Combining N-representability conditions on a budget: 8 electrons in 7 orbitals of the formamidinium ion with its N1–C–N3–H7 dihedral at 115°

The formamidinium ion (CH₅N₂⁺, SMILES NC=[NH2+], with its heavy atoms numbered from the left), turned about its C–N3 bond so that the dihedral N1–C–N3–H7 is 115° (from 180°). Bond lengths in Å: N1–C, C–N3 1.30; N1–H5 1.01. We keep 8 electrons in 7 localized RHF/cc-pVDZ orbitals, and freeze the other 16. Filled in the mean field: 1 = σ(C–N3), 2 = σ(N1–H5), 3 = π(N1–C), 4 = p(N3). Empty: 5 = π*(N1–C), 6 = σ*(N1–H5), 7 = σ*(C–N3).

H = Σ h_pq E_pq + ½ Σ (pq|rs)(E_pq E_rs − δ_qr E_ps), where E_pq = a_p†a_q + b_p†b_q, and a and b annihilate up and down electrons. Our bounds are for this finite model, defined by these rounded integrals, with h_pq = h_qp, (pq|rs) = (qp|rs) = (rs|pq) and all others zero. Repulsion integrals under 12 were replaced by their mean field. All energies are in millihartree.
h11 = −4312, h22 = −3737, h33 = −3449, h44 = −3287, h55 = −3158, h66 = −2569, h77 = −2981, h12 = 41, h13 = −2, h14 = 29, h16 = −56, h17 = 72, h23 = −1, h24 = −12, h26 = −397, h27 = 6, h34 = −38, h35 = −37, h45 = 16, h46 = 24, h57 = 5, h67 = 42
(11|11) = 827, (11|22) = 237, (11|33) = 328, (11|44) = 575, (11|55) = 482, (11|66) = 223, (11|77) = 732, (22|22) = 790, (22|33) = 509, (22|44) = 197, (22|55) = 370, (22|66) = 681, (22|77) = 255, (33|33) = 558, (33|44) = 256, (33|55) = 453, (33|66) = 452, (33|77) = 343, (44|44) = 619, (44|55) = 355, (44|66) = 187, (44|77) = 548, (55|55) = 532, (55|66) = 334, (55|77) = 495, (66|66) = 666, (66|77) = 238, (77|77) = 710
(14|14) = 59, (15|15) = 24, (17|17) = 165, (23|23) = 37, (25|25) = 16, (26|26) = 163, (35|35) = 114, (36|36) = 17, (45|45) = 28, (47|47) = 29, (57|57) = 34
(11|16) = 24, (11|17) = −44, (11|26) = 36, (11|27) = −21, (11|34) = 15, (11|35) = −92, (11|45) = 17, (11|46) = −15, (11|67) = −16, (22|17) = 34, (22|26) = 64, (22|27) = 40, (22|34) = −15, (22|35) = 130, (22|45) = −30, (22|46) = 12, (22|67) = 22, (33|14) = −13, (33|17) = 53, (33|26) = 115, (33|27) = 13, (33|35) = 88, (33|45) = −37, (33|67) = 14, (44|16) = 16, (44|17) = −115, (44|26) = 26, (44|27) = −14, (44|35) = −51, (44|45) = 66, (44|46) = −19, (44|67) = −15, (55|17) = 74, (55|26) = 74, (55|34) = 13, (55|35) = −43, (55|45) = −37, (66|16) = −12, (66|17) = 29, (66|27) = 31, (66|34) = −13, (66|35) = 109, (66|45) = −25, (66|46) = 13, (66|67) = 17, (77|16) = 19, (77|17) = −30, (77|26) = 39, (77|27) = −19, (77|34) = 14, (77|35) = −91, (77|45) = 14, (77|46) = −14, (77|67) = −14
(13|57) = −12, (14|47) = −27, (14|57) = −20, (15|57) = 23, (17|35) = −23, (17|45) = −50, (23|25) = 24, (23|36) = 20, (23|56) = 15, (25|36) = 14, (26|35) = 47, (26|67) = 13, (27|35) = 15, (34|35) = −17, (36|56) = 12, (37|57) = −14

What is the best lower bound on the energy E of the lowest singlet that we can find, if the conditions that we add to P, Q and G may cost 4000 in all? The variational 2-RDM (two-electron reduced density matrix) lower bound, or bootstrap, is a semidefinite program. Its unknowns are the one- and two-body moments (expectation values), and it minimizes ⟨H⟩ under conditions that the true state meets. The moments that it finds, the minimizer, need not be those of any state. They can be taken real, and averaged over spin rotations. We start with the sum rules ⟨N⟩ = 8, ⟨E_pq N⟩ = 8⟨E_pq⟩ and ⟨S²⟩ = 0, and with ⟨O†O⟩ ≥ 0 for every O that removes two electrons (the P condition), adds two (Q) or moves one (G).

For orbital 1, say, α1 = a1†a1, β1 = b1†b1, α1′ = 1 − α1, n1 = E11, m1 = 2 − n1, S1 is its spin, and z1, s1 and d1 project on zero, single and double occupation. A configuration lists the number of electrons in each orbital. The upper bound comes from a truncated configuration-interaction (CI) trial state, here multireference CISD (up to two electrons moved from 2222000, 2202200 or 2022020), at −18609.665. Its main configurations, with their weights rounded down, are 2222000 96.5%, 2202200 1.4%, 2022020 0.65%, 0222002 0.34%, 1221101 0.28%, 2112110 0.23%. We build several such states with the help of full CI, which is affordable here, and pick one with a small error. Full CI also guides the search, by showing how much is left to gain. Numbers are computed in floating point unless they are called proved. Proved bounds are rounded outwards. Unproved energies and gains can be off by 1 in their last digit, as we round them so that they add up. Working uses the printed numbers, an expectation value given without working uses the unrounded moments, and a 0 may be a small number rounded.

P, Q and G give −18614.707, which leaves a gap of 5.042. We show a few of the moments, rounded, in units of 10⁻⁴. We mostly pick ones that differ a lot from the trial state's, or that a test below depends on.
moment | meaning | trial state | minimizer
d6 | σ*(N1–H5) doubly occupied | 69 | 83
m2n6 | holes in σ(N1–H5) times electrons in σ*(N1–H5) | 295 | 339
n5n6 | electrons in π*(N1–C) times electrons in σ*(N1–H5) | 30 | 236
n6n7 | electrons in σ*(N1–H5) times electrons in σ*(C–N3) | 2 | 146
S5·S6 | spin correlation of π*(N1–C) and σ*(N1–H5) | −13 | −29
E62² | a pair from σ(N1–H5) to σ*(N1–H5) | −1637 | −1742
E72E53 | electrons from σ(N1–H5) to σ*(C–N3) and from π(N1–C) to π*(N1–C) | −238 | −1036
Against the trial state, the minimizer changes the terms of H that move no electrons by +6.57. Among the others, it saves most on moving two electrons from σ(N1–H5) and π(N1–C) to π*(N1–C) and σ*(C–N3) (−2.39), then a pair from σ(N1–H5) to σ*(N1–H5) (−1.71), then a pair from π(N1–C) to π*(N1–C) (−1.41).
With K = n5 + n6 + n7 electrons excited, ⟨K(K − 1)⟩/⟨K⟩ would be 1 for double excitations alone. It is 0.99 in the trial state and 1.93 in the minimizer, whose excitations come in larger bunches.

Erdahl's T1 condition is ⟨O†O + OO†⟩ ≥ 0 for any sum O of products of three annihilators. The three-body terms cancel. T2 is like T1, but for products of a creator followed by two annihilators. The negative eigenvalues of the whole T1 matrix, over spin orbitals, add up to −1040 in those units, with most weight on products of the orbitals 236 (21%), 157 (12%), 457 (6%) and 257 (4%). Those of T2 add up to −6019, led by 5†26 (4%), 3†17 (3%), 6†57 (3%) and 5†36 (3%).

To find the numbered tests, we scan thousands of simple inequalities at the minimizer, and pick a few that it breaks, favouring short ones with a large estimated gain.

(1) An odd number of electrons in σ(N1–H5), π*(N1–C) and σ*(N1–H5) leaves a net spin. With Y = m2 + n5 − n6 − 1 and T = S2 − S5 − S6, Y + 2Tz is odd, so its square is at least 1, and averaging over rotations gives 3Y² + 4T² ≥ 3.
⟨Y²⟩ = ⟨1 − m2 − n5 + 3 n6 + 2 z2 + 2 d5 + 2 d6 + 2 m2n5 − 2 m2n6 − 2 n5n6⟩ = 10000 − 177 − 475 + 3(191) + 2(80) + 2(182) + 2(83) + 2(146) − 2(339) − 2(236) = 9753
⟨T²⟩ = ⟨¾ s2 + ¾ s5 + ¾ s6 − 2 S2·S5 − 2 S2·S6 + 2 S5·S6⟩ = ¾(17) + ¾(110) + ¾(25) − 2(14) − 2(−10) + 2(−29) = 48
⟨3Y² + 4T² − 3⟩ = 3(9753) + 4(48) − 30000 = −549, which is impossible. The trial state gives 129.

(2) W = S5·S6 − S3·S6 vanishes unless σ*(N1–H5) has an unpaired electron. If only orbital 5 has one too, W ≥ −¾, and if only 3 has, W ≥ −¼. If both have, W is 0 in the quartet and ±½√3 in the doublets. So, rounding down, W ≥ −⅞ s6.
⟨⅞ s6 + S5·S6 − S3·S6⟩ = ⅞(25) + (−29) − 20 ≈ −27.1, which is impossible. The trial state gives 2.8.

(3) This tests the spins and occupations of σ(N1–H5), π*(N1–C) and σ*(N1–H5) with the T2 operators u = a5†a2a6 and v = b5†a2b6, writing (u,v) for ⟨u†v + vu†⟩.
(u,u) = ⟨α2α5′α6 + α2′α5α6′⟩ = ⟨½ n6 + ¼ m2n5 − ¼ m2n6 − ¼ n5n6 − ⅓ S2·S5 + ⅓ S2·S6 − ⅓ S5·S6⟩ = ½(191) + ¼(146) − ¼(339) − ¼(236) − ⅓(14) + ⅓(−10) − ⅓(−29) ≈ −10.1, which is already impossible
(v,v) = ⟨α2β5′β6 + α2′β5β6′⟩ = ⟨½ n6 + ¼ m2n5 − ¼ m2n6 − ¼ n5n6 + ⅓ S2·S5 − ⅓ S2·S6 − ⅓ S5·S6⟩ = ½(191) + ¼(146) − ¼(339) − ¼(236) + ⅓(14) − ⅓(−10) − ⅓(−29) ≈ 5.9
(u,v) = ⟨a5†b6†b5a6⟩ = ⟨−⅔ S5·S6⟩ = −⅔(−29) ≈ 19.3
For O = u − v, (O,O) = −10.1 + 5.9 − 2(19.3) ≈ −43, which is impossible. The trial state gives 7.1.

(4) An odd number of electrons in σ(N1–H5), π*(N1–C) and σ*(N1–H5) leaves a net spin. With Y = m2 + n5 − n6 − 1 and T = S2 + S5 + S6, Y + 2Tz is odd, so 3Y² + 4T² ≥ 3.
⟨Y²⟩ = ⟨1 − m2 − n5 + 3 n6 + 2 z2 + 2 d5 + 2 d6 + 2 m2n5 − 2 m2n6 − 2 n5n6⟩ = 10000 − 177 − 475 + 3(191) + 2(80) + 2(182) + 2(83) + 2(146) − 2(339) − 2(236) = 9753
⟨T²⟩ = ⟨¾ s2 + ¾ s5 + ¾ s6 + 2 S2·S5 + 2 S2·S6 + 2 S5·S6⟩ = ¾(17) + ¾(110) + ¾(25) + 2(14) + 2(−10) + 2(−29) = 64
⟨3Y² + 4T² − 3⟩ = 3(9753) + 4(64) − 30000 = −485, which is impossible. The trial state gives 42.

Braces limit O to some orbitals. Three sets in braces give the orbitals for each of O's three factors. Doublet or quartet limits O to that spin. We can ask that a few orbitals have a positive reduced density matrix, with only the electron numbers and spins that the other orbitals can complete. Its higher moments are new unknowns, shared with any other condition on those orbitals.
A condition's cost is its number of Lagrange multipliers: one for an equation or inequality, and r(r + 1)/2 for each spin block with r rows, which makes 3724 for P, Q and G. Its least eigenvalue is that of its matrix at the current minimizer, in the moments' units, with a row for each distinct product of operators. Its gain is the rise in the bound when we add it and solve again. A density matrix has a row for each allowed state. Higher moments are chosen to make the least eigenvalue as large as possible, even where kept conditions share them.
These are the candidates, each tried on its own. Some come from the tests. The others are of types drawn at random, with any orbitals picked from many choices for a large estimated gain, at this minimizer or at the one with another candidate added.
condition | cost | least eigenvalue | gain
(a) (2) alone | 1 | – | 0.159
(b) T2 on {5}†{2}{6} | 4 | −29 | 0.558
(c) T2 on {2,5,6} | 423 | −32 | 0.660
(d) quartet T1 | 630 | −24 | 1.546
(e) T1 on {2,3,5,6,7} | 875 | −43 | 2.139
(f) density matrix of {2,3,5,6} | 902 | −1.3 | 2.375
(g) doublet T1 on {1,3,7}{1,4,5,6}{3,4,5,6,7} | 1830 | −21 | 1.432
(h) T2 on {1,3,5,6,7}†{1,7}{1,2,5} | 1865 | −25 | 1.252

Do the gains add? We try some pairs.
conditions | cost | sum of their gains | gain together
(a) and (c) | 424 | 0.819 | 0.661
(a) and (f) | 903 | 2.534 | 2.375
(a) and (g) | 1831 | 1.591 | 1.472
(a) and (h) | 1866 | 1.411 | 1.371
(b) and (f) | 906 | 2.933 | 2.375
(b) and (g) | 1834 | 1.990 | 1.566
(b) and (h) | 1869 | 1.810 | 1.679
(c) and (d) | 1053 | 2.206 | 1.788
(d) and (h) | 2495 | 2.798 | 2.041
(e) and (f) | 1777 | 4.514 | 2.834
(e) and (h) | 2740 | 3.391 | 2.839
(g) and (h) | 3695 | 2.684 | 1.948
Of these pairs, (e) and (f) overlap most, by 1.680. No pair gains much more than its parts.

These are all the combinations that fit the budget and leave no room for another candidate.
conditions | cost | sum of their gains | gain together
(a), (b), (c), (d), (e) and (f) | 2835 | 7.437 | 3.103
(a), (b), (c), (d), (e) and (g) | 3763 | 6.494 | 3.473
(a), (b), (c), (d), (e) and (h) | 3798 | 6.314 | 3.094
(a), (b), (c), (d), (f) and (g) | 3790 | 6.730 | 3.545
(a), (b), (c), (d), (f) and (h) | 3825 | 6.550 | 3.321
(a), (b), (e), (f) and (g) | 3612 | 6.663 | 3.530
(a), (b), (e), (f) and (h) | 3647 | 6.483 | 3.284
(a), (b), (g) and (h) | 3700 | 3.401 | 2.108
We keep (a), (b), (c), (d), (f) and (g). Adding up the separate gains would have chosen (a), (b), (c), (d), (e) and (f), and lost 0.442.

The gap is now 1.497. What is still wrong with the minimizer? The unit is now 10⁻⁵.
moment | meaning | trial state | minimizer
d7 | σ*(C–N3) doubly occupied | 379 | 423
m2n7 | holes in σ(N1–H5) times electrons in σ*(C–N3) | 33 | 1088
n6n7 | electrons in σ*(N1–H5) times electrons in σ*(C–N3) | 16 | 1110
E72E35 | electrons from σ(N1–H5) to σ*(C–N3) and from π*(N1–C) to π(N1–C) | 299 | 717
E72E53 | electrons from σ(N1–H5) to σ*(C–N3) and from π(N1–C) to π*(N1–C) | −2379 | −5701
Against the trial state, the minimizer changes the terms of H that move no electrons by +3.23. Among the others, it saves most on moving two electrons from σ(N1–H5) and π(N1–C) to π*(N1–C) and σ*(C–N3) (−1.00), then a pair from σ(C–N3) to σ*(C–N3) (−0.58), then two electrons from σ(N1–H5) and π(N1–C) to π*(N1–C) and σ*(N1–H5) (−0.40).
⟨K(K − 1)⟩/⟨K⟩ is 1.40, against 0.99 in the trial state.

The negative eigenvalues of T1 add up to −1153, led by 256 (11%), 266 (8%), 267 (7%) and 157 (7%). Those of T2 add up to −10861, led by 6†26 (4%), 2†26 (4%), 7†17 (3%) and 2†25 (3%).

T2′ extends T2 by letting each of its two squares add its own single annihilators, on any of the same orbitals, to O.
(5) This tests the amplitude for moving two electrons from σ(N1–H5) and π*(N1–C) to π(N1–C) and σ*(C–N3) with the T2′ operators u = a1E12, v = E72a7 and w = E53a7.
(u,u) = ⟨m1 − z1 − 2 S1·S2⟩ = 1133 − 394 − 2(47) = 645
(v,v) = ⟨n7 − d7 − 2 S2·S7⟩ = 1206 − 423 − 2(−48) = 879
(w,w) = ⟨n7 + ½ m3n5 − ½ m3n7 − ½ n5n7 − 2 S3·S5⟩ = 1206 + ½(6649) − ½(330) − ½(645) − 2(−347) = 4737
(u,v) = ⟨−¼ m1n7 + S1·S7⟩ = −¼(1890) + (−259) = −731.5
(u,w) = 0
(v,w) = ⟨E72E35⟩ = 717
For O = 15u + 14v − 2w, (O,O) = 225(645) + 196(879) + 4(4737) + 420(−731.5) − 60(0) − 56(717) = −11025, which is impossible. The trial state gives 19229.

(6) This tests the amplitude for moving an electron from σ*(N1–H5) to σ*(C–N3) with the T2 operators u = b1†a1a6, v = b7†a6a7 and w = b2†a2a7.
(u,u) = ⟨α1β1′α6 + α1′β1α6′⟩ = ⟨½ m1 − z1 + ⅔ S1·S6⟩ = ½(1133) − 394 + ⅔(−56) ≈ 135
(v,v) = ⟨α6α7β7′ + α6′α7′β7⟩ = ⟨½ n7 − d7 + ⅔ S6·S7⟩ = ½(1206) − 423 + ⅔(36) = 204
(w,w) = ⟨α2β2′α7 + α2′β2α7′⟩ = ⟨½ m2 − z2 + ⅔ S2·S7⟩ = ½(1675) − 702 + ⅔(−48) = 103.5
(u,v) = ⟨a1†b7†b1a7⟩ = ⟨−⅔ S1·S7⟩ = −⅔(−259) ≈ 173
(u,w) = 0
(v,w) = ⟨−a2†b7†b2a6⟩ = ⟨⅙ E76m2 − ⅓ E72E26⟩ = ⅙(−17) − ⅓(159) ≈ −56
For O = 3u − 3v − w, (O,O) = 9(135) + 9(204) + 103.5 − 18(173) − 6(0) + 6(−56) = −295.5, which is impossible. The trial state gives 59.

Leaving out each addition in turn would lose 0.000, 0.000, 0.000, 0.542, 1.059 and 0.592. So T2 on {2,5,6}, for one, could now be dropped. For comparison, P, Q and G would leave 1.184 with all of T1 at a cost of 6958, or 0.326 with all of T2′ at a cost of 74781.

For the conditions that we kept, the Lagrange multipliers write H as a constant plus terms with nonnegative expectation values (a sum-of-squares certificate, too long to print). Rounding them and the trial state, checking in exact arithmetic and rounding the result outwards proves −18611.162 ≤ E ≤ −18609.665.
Evaluating the certificate in the trial state shows where the remaining gap is, rounded so as to add up: 0.036 in P, 0.187 in Q, 0.731 in G, 0.242 in quartet T1, 0.145 in the density matrix of {2,3,5,6} and 0.156 in doublet T1 on {1,3,7}{1,4,5,6}{3,4,5,6,7}. The other conditions have under 0.001 each. Full CI gives −18609.926, so 0.261 of the gap is the trial state's own error.